Ising model on the sodalite net, with J₁, J₂, J₃, Y and h

The infinite sodalite net has sites (2,1,0), (1,2,0), (2,0,1), (0,2,1), (1,0,2), (0,1,2), repeated with periods (2,2,2), (2,−2,2) and (−2,2,2), with metric R² = x² + y² + z². Each site has a spin σ = ±1, and H = Σ J σᵢσⱼ + Σ Y σᵢσⱼσₖσₗ − Σ h σᵢ, counting each pair once, with couplings labelled by symmetry class. Y acts on every image of the square (2,0,−1), (2,−1,0), (2,1,0), (2,0,1) (1/2 per site).

class | R² | example | pairs per site
1 | 2 | (2,1,0) to (1,2,0) | 2
2 | 4 | (2,−1,0) to (2,1,0) | 1
3 | 6 | (1,2,0) to (2,0,1) | 4

Bound the ground-state energy per site, E₀, for (J₁, J₂, J₃, Y, h) = (12, 5, 2, 1, 3), (6, 1, 1, 1, 7) and (3, 3, 3, 1, 4).

With spatial averages M = ⟨σ⟩, C = ⟨σᵢσⱼ⟩ and U = ⟨σᵢσⱼσₖσₗ⟩, the energy per site is E = 2J₁C₁ + J₂C₂ + 4J₃C₃ + (1/2)YU − hM. An inequality that holds in every state of a small cluster can be averaged over all the cluster's symmetry images. That makes it a linear constraint on these moments in any configuration, periodic or not. Below, a, b, c, … are the values on a cluster's sites, in order, and brackets give the classes of their pairs. Each step adds a constraint that the last optimum violates, and minimizes E again. The steps were picked from a wider search, with the final certificate known.

For (12, 5, 2, 1, 3), E = −3M + 24C₁ + 5C₂ + 8C₃ + (1/2)U. Term by term, E ≥ −81/2 at the moments (M, C₁, C₂, C₃, U) = (1, −1, −1, −1, −1).
On the pair a (2,1,0), b (1,2,0) [in class 1], L₁ = ⟨(1−a)(1−b)⟩ = 1 − 2M + C₁ ≥ 0. It was −2 at the last optimum; now linear programming gives E ≥ −75/2 at (0, −1, −1, −1, −1).
On the triangle a (2,1,0), b (1,2,0), c (2,0,1) [ab, ac in class 1; bc in 3], ⟨(a+b+c)²⟩ = 3 + 4C₁ + 2C₃ ≥ 1, as the sum is odd, so L₂ = 1 + 2C₁ + C₃ ≥ 0. It was −2; now E ≥ −43/2 at (0, −1, −1, 1, −1).
On (2,−1,0), (2,1,0), (2,0,1) [ac, bc in 1; ab in 2], (a+b+c)² ≥ 1 gives L₃ = 1 + 2C₁ + C₂ ≥ 0. It was −2; now E ≥ −15 at (1/2, 0, −1, −1, −1).
On (1,2,0), (2,0,1), (0,1,2) [all pairs in class 3], (a+b+c)² ≥ 1 gives L₄ = 1 + 3C₃ ≥ 0. It was −2; now E ≥ −83/6 at (1/3, −1/3, −1/3, −1/3, −1).
On the square a (2,0,−1), b (2,−1,0), c (2,1,0), d (2,0,1) [ab, ac, bd, cd in 1; ad, bc in 2], ⟨(a+b+c+d−1)²⟩ = 5 − 8M + 8C₁ + 4C₂ ≥ 1, so L₅ = 1 − 2M + 2C₁ + C₂ ≥ 0. It was −2/3; now E ≥ −77/6 at (0, −1/3, −1/3, −1/3, −1).
On the square a (2,0,−1), b (2,−1,0), c (2,1,0), d (2,0,1) [ab, ac, bd, cd in 1; ad, bc in 2; abcd in U], ⟨(1−a)(1−b)(1−c)(1−d) + (1+a)(1+b)(1+c)(1+d)⟩ = 2 + 8C₁ + 4C₂ + 2U, so L₆ = 1 + 4C₁ + 2C₂ + U ≥ 0. It was −2; now E ≥ −71/6 at (0, −1/3, −1/3, −1/3, 1).
On a (2,0,−1), b (2,1,0), c (1,2,0), d (3,2,0), e (2,0,1) [ab, bc, bd, be in 1; ae, cd in 2; ac, ad, ce, de in 3], ⟨(a+b+c+d+e)²⟩ = 5 + 8C₁ + 4C₂ + 8C₃ ≥ 1, so L₇ = 1 + 2C₁ + C₂ + 2C₃ ≥ 0. It was −2/3; now E ≥ −23/2 at (0, −1/2, 0, 0, 1).
The certificate is E + 23/2 = 7L₂ + (3/2)L₅ + (3/2)L₆ + (1/2)L₇ + (1 − U), in which no term is negative. From above, a search of periodic cells suggests σ = −1 only at (2,0,−1), (0,2,−1), (1,−2,0), (2,1,0), (−1,2,0), (2,3,0), (0,−2,1), (−2,0,1), (1,0,2), (3,0,2), (0,1,2), (0,3,2), with periods (4,4,0), (4,0,4), (0,4,4) (24-site cell). Per cell 36 of 48, 12 of 24 and 48 of 96 pairs are antiparallel, which matches the optimum, so E₀ = −23/2.
Relative to the ordering energy (a uniformly random configuration’s energy minus this one’s), 23/2, the gap went 252%, 226%, 87%, 30%, 20%, 12%, 2.9%, 0, and dropping one constraint reopens it to 61% (L₂), 6.5% (L₅), 8.7% (L₆) or 2.9% (L₇). For general couplings the multipliers are J₁ − J₂ on L₂, h/2 on L₅, (J₁ + J₂ − 4J₃ − h)/4 on L₆, (J₂ + 4J₃ − J₁)/2 on L₇ and (J₁ + J₂ − 4J₃ − 2Y − h)/4 on (1 − U). Varying h alone, the proof holds for 0 ≤ h ≤ 7.

For (6, 1, 1, 1, 7), E = −7M + 12C₁ + C₂ + 4C₃ + (1/2)U. With L₁ to L₇, E ≥ −15/2 at (1/3, −1/3, 1/3, −1/3, −1/3).
On the tetrahedron a (2,0,−1), b (2,1,0), c (1,2,0), d (2,0,1) [ab, bc, bd in 1; ad in 2; ac, cd in 3], ⟨(a+b+c+d−1)²⟩ = 5 − 8M + 6C₁ + 2C₂ + 4C₃ ≥ 1, so L₈ = 2 − 4M + 3C₁ + C₂ + 2C₃ ≥ 0. It was −2/3; now E ≥ −37/5 at (3/10, −2/5, 4/5, −1/5, −1).
On the square a (2,0,−1), b (2,−1,0), c (2,1,0), d (2,0,1), add these lines, whose means follow the arrows:
  −(ad + bc) → −2C₂
  abcd → U
Over 2⁴ states the least sum is −1, so L₉ = 1 − 2C₂ + U ≥ 0. It was −8/5; now E ≥ −29/4 at (1/4, −1/2, 1/2, 0, 0).
On a (2,0,−1), b (0,2,−1), c (2,−1,0), d (2,1,0), e (−1,2,0), f (1,2,0), g (2,0,1), k (0,2,1), l (0,−1,2), m (−1,0,2), o (1,0,2), p (0,1,2), add:
  −(a + b + c + e + l + m) − 3(d + f + g + k + o + p) → −24M
  6(df + go + kp) + 4(dg + fk + op) + 2(ad + bf + cg + ek + lo + mp) → 42C₁
  2(dk + do + fg + fp + gp + ko) + af + bd + co + ep + gl + km → 18C₃
  ae + al + bc + bm + cm + el − (ap + bo + ck + dm + eg + fl) → 0, in a further class 7, with R² = 14
  acdg + befk + lmop → 3U
Over 2¹² states the least sum is −25, so L₁₀ = 25 − 24M + 42C₁ + 18C₃ + 3U ≥ 0. It was −2; now E ≥ −7 at (1/6, −2/3, 2/3, 1/3, 1/3).
The certificate is E + 7 = (5/4)L₁ + (7/4)L₂ + (3/4)L₅ + (1/8)L₆ + (1/8)L₁₀. Take σ = −1 only at (0,1,−2), (0,3,−2), (2,0,−1), (−2,1,0), (1,2,0), (3,2,0), (−2,3,0), (2,0,1), (0,1,2), (0,3,2), with periods (0,4,0), (4,0,4), (4,0,−4) (24-site cell). Per cell 40 of 48, 4 of 24 and 32 of 96 pairs are antiparallel, which matches the optimum, so E₀ = −7.
Relative to the ordering energy, 7, the gap went 7.1%, 5.7%, 3.6%, 0, and dropping one constraint reopens it to 2.4% (L₁), 5.6% (L₂), 2.4% (L₅) or 3.6% (L₁₀). Dropping just L₆ costs nothing. The simpler choice of σ = −1 only at (1,2,0), (3,2,0), (2,0,1), (0,1,2), (0,3,2), (2,0,3), with periods (4,0,0), (0,4,0), (0,0,4) (12-site cell) has moments (0, −1, 1, 1, 1), so the certificate's nonzero term is L₁₀ = 4, and it lies (1/8)·4 = 1/2 above the lower bound.

For (3, 3, 3, 1, 4), E = −4M + 6C₁ + 3C₂ + 12C₃ + (1/2)U. With L₁ to L₁₀, E ≥ −13/2 at (1/3, 1/3, −1, −1/3, −1/3).
On (2,−1,0), (2,1,0) [in class 2], L₁₁ = ⟨(1−a)(1−b)⟩ = 1 − 2M + C₂ ≥ 0. It was −2/3; now E ≥ −187/30 at (4/15, 1/15, −7/15, −1/3, −1/3).
On the tetrahedron a (2,0,−1), b (1,2,0), c (3,2,0), d (2,0,1) [ad, bc in 2; ab, ac, bd, cd in 3], ⟨(a+b+c+d−1)²⟩ = 5 − 8M + 4C₂ + 8C₃ ≥ 1, so L₁₂ = 1 − 2M + C₂ + 2C₃ ≥ 0. It was −2/3; now E ≥ −179/30 at (1/5, −1/5, 1/15, −1/3, −1/3).
On a cluster of 18 sites, optimized weights (not listed), checked on all 2¹⁸ states, give L₁₃ = 31 − 42M + 45C₁ + 18C₂ + 46C₃ + 6U ≥ 0. It was −38/15; now E ≥ −1765/306 at (23/153, −23/153, −5/153, −1/3, −1/3).
The certificate is E + 1765/306 = (16/9)L₄ + (1/34)L₆ + (20/17)L₇ + (6/17)L₁₂ + (4/51)L₁₃. Take σ = −1 only at (0,−1,−2), (4,−1,−2), (1,0,−2), (5,0,−2), (0,1,−2), (4,1,−2), (0,3,−2), (−1,4,−2), (1,4,−2), (3,4,−2), (5,4,−2), (4,5,−2), (2,4,−1), (−1,−2,0), (−2,−1,0), (2,−1,0), (−2,1,0), (2,1,0), (5,2,0), (0,−2,1), (4,−2,1), (2,0,1), (0,2,1), (4,2,1), (−2,4,1), (2,4,1), (4,−1,2), (0,1,2), (−1,4,2), (3,4,2), (0,−2,3), (4,−2,3), (−2,0,3), (0,2,3), (4,2,3), (−2,4,3), (2,4,3), (1,−2,4), (−2,−1,4), (2,−1,4), (−2,1,4), (2,1,4), (3,2,4), (−2,4,5), with periods (8,0,0), (0,8,0), (0,0,8) (96-site cell). Per cell 112 of 192, 48 of 96 and 256 of 384 pairs are antiparallel, and the moments are (1/12, −1/6, 0, −1/3, −1/3), so −1765/306 ≤ E₀ ≤ −11/2. The gap, (6/17)·(1/6) + (4/51)·(8/3) = 41/153, comes from L₁₂ = 1/6 and L₁₃ = 8/3. The search did not close it.
Relative to the ordering energy, 11/2, the gap went 18%, 13%, 8.5%, 4.9%, and dropping one constraint widens it to 55% (L₄), 5.2% (L₆), 18% (L₇), 9.2% (L₁₂) or 8.5% (L₁₃). The simpler choice of σ = −1 only at (1,2,0), (0,2,1), (1,0,2), with periods (2,2,2), (2,−2,2), (−2,2,2) (6-site cell) has moments (0, −1/3, 1/3, −1/3, −1/3), so the certificate's nonzero terms are L₁₂ = 2/3 and L₁₃ = 14/3, and it lies (6/17)·(2/3) + (4/51)·(14/3) = 92/153 above the lower bound.

The searches whose results were kept took 3 s.